Which solvable potential comes closest to an exponential wall?

In the continuum in three dimensions, H = −∇² + V(r) (ħ = 1, mass ½), with V(r) = 4e^r. With n radial nodes, bound the levels (n = 0, ℓ = 1), (n = 0, ℓ = 2), (n = 1, ℓ = 1) and (n = 2, ℓ = 0) by pointwise comparison with solvable potentials. Errors, in brackets, are relative to the kinetic energy.

Bounds are rounded outwards (lower ones down, upper ones up). Errors and the gap come from the printed numbers.

Let U be V plus the centrifugal term. If U − W ≥ c everywhere, min–max puts each level above c plus W's level, and U − W ≤ c puts it below. Each c is proved in interval arithmetic, for rounded parameters. Only some of the forms tried are listed. On each side the last is the best, leaving aside any that barely improves on a simpler one. Errors are measured from the middle of the node count's interval.

For n = 0, ℓ = 1, U = 4e^r + 2/r², and a validated node count gives 17.1166 < E < 17.1167, with a kinetic energy near 5.99.
- The oscillator form, W = s(s − 1)/r² + b²r², has the level b(4n + 2s + 1). With s = 2 and b = 2.48: W = 2/r² + 6.1504r² and U − W ≥ 4, tightest at r ≈ 0 and 1.6. Adding 2.48·5 ≈ 12.400 gives E ≥ 16.40 (12%).
- Pseudoharmonic, with s = 1.98 and b = 2.34: W = 1.9404/r² + 5.4756r² and U − W ≥ 5.4359, tightest at r ≈ 1.2. Adding 2.34·4.96 ≈ 11.6064 gives E ≥ 17.042 (1.2%).
- The trigonometric Rosen–Morse form, W = s(s − 1)α²/sin²(αr) − bα cot(αr), has the level −b²/(2n + 2s)² + α²(n + s)² inside a wall at π/α. With α = 1.3, s = 2.49 and b = 6.35: W = 6.270069/sin²(1.3r) − 8.255 cot(1.3r) and U − W ≤ 8.517, tightest at r ≈ 0.63 and 1.3. Adding 3.237² − (6.35/4.98)² ≈ 8.852 gives E ≤ 17.37 (4.2%).
The gap is 5.5%. This is how far the two best curves lie from U:
r | 0.4 | 0.65 | 0.95 | 1.3 | 1.7
probability inside r | 2% | 15% | 49% | 85% | 98%
pseudoharmonic, below | 0.028 | 0.054 | 0.031 | 0.023 | 0.656
trigonometric Rosen–Morse, above | 1.028 | 0.003 | 0.111 | 0.005 | 1.799

For n = 0, ℓ = 2, U = 4e^r + 6/r², and a validated node count gives 21.904 < E < 21.905, with a kinetic energy near 8.47.
- Oscillator, with s = 3 and b = 2.49: W = 6/r² + 6.2001r² and U − W ≥ 3.939, tightest at r ≈ 0 and 1.6. Adding 2.49·7 ≈ 17.430 gives E ≥ 21.36 (6.4%).
- Pseudoharmonic, with s = 2.99 and b = 2.35: W = 5.9501/r² + 5.5225r² and U − W ≥ 5.362, tightest at r ≈ 1.2. Adding 2.35·6.98 ≈ 16.403 gives E ≥ 21.76 (1.7%).
- Trigonometric Rosen–Morse, with α = 1.1, s = 3.64 and b = 10.2: W = 11.627616/sin²(1.1r) − 11.22 cot(1.1r) and U − W ≤ 8.003, tightest at r ≈ 0.83 and 1.5. Adding 4.004² − (10.2/7.28)² ≈ 14.069 gives E ≤ 22.08 (2.1%).

For n = 1, ℓ = 1, U = 4e^r + 2/r², and a validated node count gives 26.877 < E < 26.878, with a kinetic energy near 11.4.
- Oscillator, with s = 2 and b = 2.49: W = 2/r² + 6.2001r² and U − W ≥ 3.939, tightest at r ≈ 0 and 1.6. Adding 2.49·9 ≈ 22.410 gives E ≥ 26.34 (4.7%).
- Pseudoharmonic, with s = 1.99 and b = 2.4: W = 1.9701/r² + 5.76r² and U − W ≥ 4.945, tightest at r ≈ 1.4. Adding 2.4·8.98 ≈ 21.552 gives E ≥ 26.49 (3.4%).
- Trigonometric Rosen–Morse, with α = 1.2, s = 2.53 and b = 7.84: W = 5.574096/sin²(1.2r) − 9.408 cot(1.2r) and U − W ≤ 10.866, tightest at r ≈ 0.51 and 1.6. Adding 4.236² − (7.84/7.06)² ≈ 16.711 gives E ≤ 27.58 (6.2%).

For n = 2, ℓ = 0, U = 4e^r, and a validated node count gives 31.997 < E < 31.998, with a kinetic energy near 14.4.
- Oscillator, with s = 1 and b = 2.49: W = 6.2001r² and U − W ≥ 3.939, tightest at r ≈ 0 and 1.6. Adding 2.49·11 ≈ 27.390 gives E ≥ 31.32 (4.7%).
- Trigonometric Rosen–Morse, with α = 1.2, s = 1.8 and b = 8.05: W = 2.0736/sin²(1.2r) − 9.66 cot(1.2r) and U − W ≤ 14.87, tightest at r ≈ 0.37 and 1.9. Adding 4.56² − (8.05/7.6)² ≈ 19.67 gives E ≤ 34.6 (18%).

By these comparisons, the step from (n = 0, ℓ = 2) up to (n = 1, ℓ = 1) is between 4.4 and 5.9, which proves their order.